Handy–Bessis bounds for the potential −5/r + r + r² (four dimensions, ℓ = 1)

A particle in four dimensions has H = ½p² + V(r), with V = −5/r + r + r² and ħ = m = 1. Its angular momentum is ℓ = 1. Bound the lowest level of this sector, E₀.

Bounds, including derived ones, are rounded outwards (lower ones down, upper ones up). Widths come from the printed numbers.

The reduced radial function u obeys −0.5u″ + Uu = Eu, with U = 1.875r⁻² − 5r⁻¹ + r + r², and vanishes at the origin like r^(5/2). The lowest state has no node, so μₜ = ∫rᵗ Gu dr, with G = r^(5/2), are the moments of a positive measure. For a test function Gh, (H − E)Gh = GR with
  R = −0.5h″ − 2.5r⁻¹h′ + (r² + r − 5r⁻¹ − E)h.
At E = E₀, ∫GRu dr = 0. Taking h = rᵗ gives
  μₜ₊₂ + μₜ₊₁ − Eμₜ − 5μₜ₋₁ − 0.5t(t + 4)μₜ₋₂ = 0
With μ₀ = 1, in terms of E, μ₁ and μ₋₁,
  μ₂ = E − μ₁ + 5μ₋₁
  μ₃ = 5 − E + μ₁ + Eμ₁ − 2.5μ₋₁
  μ₄ = 1 + E + E² + 4μ₁ − 2Eμ₁ + 2.5μ₋₁ + 5Eμ₋₁
  μ₅ = −1 + 9E − 2E² + 1.5μ₁ + 3Eμ₁ + E²μ₁ + 22.5μ₋₁ − 7.5Eμ₋₁

Their Hankel matrix must be positive, also when weighted by r⁻¹. For instance,
  μ₂ − μ₁² = E − μ₁ + 5μ₋₁ − μ₁² ≥ 0
  μ₁μ₃ − μ₂² = −E² + 5μ₁ + Eμ₁ − 10Eμ₋₁ + Eμ₁² + 7.5μ₁μ₋₁ − 25μ₋₁² ≥ 0
Where that fails, some h has R > 0, which the integral above forbids at E₀. At E = −1,
  h = r⁴ − 7r³ + 19r² − 23.7r + 11.8
  h′ = 4r³ − 21r² + 38r − 23.7
  h″ = 12r² − 42r + 38
  R = r⁶ − 6r⁵ + 13r⁴ − 16.7r³ + 26.1r² − 33.4r + 16.3 + 0.25r⁻¹
R is positive for r > 0, with minimum 0.10 at r ≈ 2.26. As h > 0 too, the local energy E + R/h exceeds E, and E₀ > −1 (Barta).
At E = 0.7,
  h = r⁶ + 100r⁵ − 1250r⁴ + 6050r³ − 14700r² + 18113r − 9097
  h′ = 6r⁵ + 500r⁴ − 5000r³ + 18150r² − 29400r + 18113
  h″ = 30r⁴ + 2000r³ − 15000r² + 36300r − 29400
  R = r⁸ + 101r⁷ − 1150.7r⁶ + 4725r⁵ − 8305r⁴ + 3178r³ + 9056r² − 11801.1r + 4002.9 + 202.5r⁻¹
R is positive for r > 0, with minimum 3.3 at r ≈ 1.86. Here h changes sign at r ≈ 2.07. Kept only where h < 0, so that hR < 0, the test function is a trial state of energy below E, so E₀ < 0.7.
The table has the best bounds found as more moments are used, each with an exactly checked h. Diagonalization guides the search for E. The interval's width is relative to the first excitation energy in this sector, E₁ − E₀ ≈ 3.96.

moments up to | matrix size | E₀ | width | seconds
r² | 2 | none | — | 0.01
r⁴ | 3 | ≥ −12.5 | — | 0.02
r⁶ | 4 | [−0.8, 2.9] | 0.93 | 0.03
r⁸ | 5 | [0.530, 0.68] | 0.038 | 0.03
r¹⁰ | 6 | [0.535, 0.564] | 0.0073 | 0.04
r¹² | 7 | [0.5558, 0.5600] | 0.0011 | 0.04
r¹⁴ | 8 | [0.55806, 0.55851] | 1.1×10⁻⁴ | 0.05
r¹⁶ | 9 | [0.55806, 0.558147] | 2.2×10⁻⁵ | 0.06
r²⁰ | 11 | [0.55812398, 0.5581251] | 2.8×10⁻⁷ | 0.1

With moments up to r⁸: without the matrix weighted by r⁻¹, only E₀ ≥ 0.14 is found. Any positive factor may multiply both the measure and the test function, which changes the recursion. With moments up to r⁸, and factors scaled to the diagonalized state's size:

factor | E₀ | width
exp(−r) | [0.525, 0.565] | 0.010
exp(−3r) | [0.546, 0.5595] | 0.0034
exp(−8r) | [−0.5, 1.04] | 0.39
exp(−0.6r²) | [0.530, 0.587] | 0.014
exp(−1.5r²) | ≤ 0.5610 | —
exp(−4r²) | ≤ 1.3 | —

With the factor exp(−3r),
  R = −0.5h″ + (3 − 2.5r⁻¹)h′ + (r² + r − 4.5 + 2.5r⁻¹ − E)h
  μₜ₊₂ + μₜ₊₁ − [4.5 + E]μₜ + 0.5(6t + 5)μₜ₋₁ − 0.5t(t + 4)μₜ₋₂ = 0
At E = 0.54,
  h = r⁴ − 4.1r³ + 2.6r² + 3.1r + 4.2
  h′ = 4r³ − 12.3r² + 5.2r + 3.1
  h″ = 12r² − 24.6r + 5.2
  R = r⁶ − 3.1r⁵ − 6.54r⁴ + 40.864r³ − 68.954r² + 53.726r − 19.718 + 2.75r⁻¹
R is positive for r > 0, with minimum 0.013 at r ≈ 0.450. Also h > 0, so E₀ > 0.54.
At E = 0.56,
  h = r⁶ − 6.4r⁵ + 11r⁴ + 0.97r³ + 1.2r² − 23.01r − 22.24
  h′ = 6r⁵ − 32r⁴ + 44r³ + 2.91r² + 2.4r − 23.01
  h″ = 30r⁴ − 128r³ + 132r² + 5.82r + 2.4
  R = r⁸ − 5.4r⁷ − 0.46r⁶ + 64.854r⁵ − 195.49r⁴ + 276.7818r³ − 216.167r² + 94.2056r − 21.2206 + 1.925r⁻¹
R is positive for r > 0, with minimum 0.0070 at r ≈ 1.30. Here h changes sign at r ≈ 2.78, so E₀ < 0.56.

moments up to | E₀ with this factor | width | seconds
r² | ≥ −0.1 | — | 0.01
r⁴ | [0.02, 0.69] | 0.17 | 0.02
r⁶ | [0.546, 0.67] | 0.031 | 0.03
r⁸ | [0.546, 0.5595] | 0.0034 | 0.03
r¹⁰ | [0.55792, 0.5594] | 3.7×10⁻⁴ | 0.03
r¹² | [0.55800, 0.558157] | 4.0×10⁻⁵ | 0.04
r¹⁴ | [0.5581194, 0.558135] | 3.9×10⁻⁶ | 0.05
r¹⁶ | [0.5581233, 0.5581247] | 3.5×10⁻⁷ | 0.07
r²⁰ | [0.55812410, 0.55812412] | 5.1×10⁻⁹ | 0.1

Perturbation theory about the Coulomb potential −7.5/r, whose lowest state is r^(5/2) exp(−3r), multiplies that state by 1 + h₁ + h₂ + …, with
  h₁ = (36r − 13r² − 4r³)/36
  h₂ = (52435r² − 37460r³ − 2205r⁴ + 5112r⁵ + 720r⁶)/116640
Its partial sums, of the terms as rounded, compare with the best bounds on E₀ as follows.

order | energy term | sum | (sum − nearer bound)/(E₁ − E₀)
0 and 1 | 2/3 ≈ 0.6667 | 0.6667 | 0.027
2 | −767/3888 ≈ −0.1973 | 0.4694 | −0.022
3 | ≈ 0.2585 | 0.7279 | 0.043
4 | ≈ −0.6339 | 0.0940 | −0.12
5 | ≈ 2.0585 | 2.1525 | 0.40
6 | ≈ −8.2104 | −6.0579 | −1.7

Let E* be the lowest level for ℓ = 2. With test functions r^(7/2) exp(−3r) h,
  R = −0.5h″ + (3 − 3.5r⁻¹)h′ + (r² + r − 4.5 + 5.5r⁻¹ − E)h
  μₜ₊₂ + μₜ₊₁ − [4.5 + E]μₜ + 0.5(6t + 11)μₜ₋₁ − 0.5t(t + 6)μₜ₋₂ = 0
  μ₂ = 4.5 + E − μ₁ − 5.5μ₋₁
  μ₃ = −13 − E + 5.5μ₁ + Eμ₁ + 9μ₋₁
  μ₄ = 41.25 + 10E + E² − 21.5μ₁ − 2Eμ₁ − 33.75μ₋₁ − 5.5Eμ₋₁
At E = 3.33,
  h = r⁴ − 5.2r³ + 7r² − 0.56r + 2.6
  h′ = 4r³ − 15.6r² + 14r − 0.56
  h″ = 12r² − 31.2r + 14
  R = r⁶ − 4.2r⁵ − 6.03r⁴ + 64.656r³ − 148.17r² + 157.6848r − 81.118 + 16.26r⁻¹
R is positive for r > 0, with minimum 0.026 at r ≈ 0.718. Also h > 0, so E* > 3.33.
At E = 3.6,
  h = r⁴ + 300r³ + 600r² − 2900r − 400
  h′ = 4r³ + 900r² + 1200r − 2900
  h″ = 12r² + 1800r + 1200
  R = r⁶ + 301r⁵ + 891.9r⁴ − 4712.5r³ − 3830r² + 25940r − 26210 + 7950r⁻¹
R is positive for r > 0, with minimum 56 at r ≈ 0.745. Here h changes sign at r ≈ 2.35, so E* < 3.6.
Moments up to r²⁰ put E* in [3.36198809, 3.36198817], and E* − E₀ in [2.80386397, 2.80386407].